Extinction rate of a population with dormancy

Each site of an infinite chain is empty (0) or holds a particle (active, A, or dormant, D). Strings of adjacent sites change as follows:
A → 0 at rate 1
A → D at rate 0.75
D → A at rate 0.25
A0 → AA and 0A → AA at rate 1 each
D → 0 at rate 1
AA → AD and AA → DA at rate 1 each
Bound the gap α above the empty state: the supremum of the rates at which the mean particle number decays exponentially from every finite start.

Bounds are rounded outwards (lower ones down, upper ones up). The percentage width comes from the printed bounds.

Let [w] count the occurrences of a pattern w, with * for any site, and let a prime denote the expected rate of change. Empty sites can be eliminated, as in [A0] = [A] − [AA] − [AD]. Then
[A]′ = 0.25[A] + 0.25[D] − 4[AA] − [AD] − [DA]
[D]′ = 0.75[A] − 1.25[D] + 2[AA]
[AA]′ = 2[A] − 7.5[AA] − 0.75[AD] − 0.75[DA] + 2[A*A] − 4[AAA] − 2[ADA]
[AD]′ = 1.75[AA] − 3[AD] + 0.25[DD] + [A*D] + [AAA] − 2[AAD] − [ADD]
[DA]′ = 1.75[AA] − 3[DA] + 0.25[DD] + [AAA] + [D*A] − 2[DAA] − [DDA]
[DD]′ = 0.75[AD] + 0.75[DA] − 2.5[DD] + [AAD] + [DAA]

Lower bounds. These equations need not close. It is enough to find a combination F, at least a multiple of the particle number, with F′ ≤ −γF in every finite configuration; then α ≥ γ.
- F = 50[A] + 8[D] has F′ = 18.5[A] + 2.5[D] − 184[AA] − 50[AD] − 50[DA]. On the configurations A, D, AA, AD, DA, DD, −F′/F is −0.37, −0.31, 1.47, 0.50, 0.50, −0.31. In general −F′ + 0.37F = 0.46[D] + 184[AA] + 50[AD] + 50[DA] ≥ 0, which does not show decay.
- F = 15[A] + 5[D] − 8[AA] − 4[AD] − 4[DA] − [DD] = 7[A] + 4[D] + 4[0A] + [0D] + 4[A0] + [AD] has F′ = −8.5[A] − 2.5[D] − 4[AA] + 2.25[AD] + 2.25[DA] + 0.5[DD] − 16[A*A] − 4[A*D] + 24[AAA] + 7[AAD] + 16[ADA] + 4[ADD] − 4[D*A] + 7[DAA] + 4[DDA]. On the configurations A, D, AA, AD, DA, DD, −F′/F is 0.57, 0.50, 0.95, 0.55, 0.55, 0.50. In general −F′ − 0.5F = 0.5[A] + 0.25[0A] + 0.25[A0] + 0.5[AA] + 3[0AA] + 16[A0A] + 4[A0D] + 5[AA0] + 2[AAD] + 4[D0A] ≥ 0, so α ≥ 0.5.

Upper bounds. Ending the process once its particles span more than 2 sites only speeds the decay. The shapes A, D, AA, AD, DA, DD then have the generator G = [[−3.75,0.75,2,0,0,0], [0.25,−1.25,0,0,0,0], [2,0,−7.5,1.75,1.75,0], [1,1,0.25,−4,0,0.75], [1,1,0.25,0,−4,0.75], [0,2,0,0.25,0.25,−2.5]]. The vector f = (26, 28, 25, 32, 32, 48) has −Gf = (26.5, 28.5, 23.5, 31.75, 31.75, 48) ≤ 1.02f, so α ≤ 1.02. Widths 1, 2, 3, 5, 7 with f optimized give 1.18, 1.02, 0.837, 0.685, 0.645 (the last in 2 s).

An F with F′ ≥ −γF likewise gives α ≤ γ. Linear programs over the patterns up to each length, verified in integers, give:
length | α ≥ | α ≤ | seconds
1 | fails (≈ −0.37) | 1.00 | 0.2
2 | 0.545 | 0.842 | 0.2
3 | 0.622 | 0.723 | 0.3
4 | 0.629 | 0.674 | 0.8
5 | 0.630 | 0.652 | 10

So 0.630 ≤ α ≤ 0.645, a width of 2.3% of the upper bound. Of the lengths tried, 2 is the first to prove exponential extinction.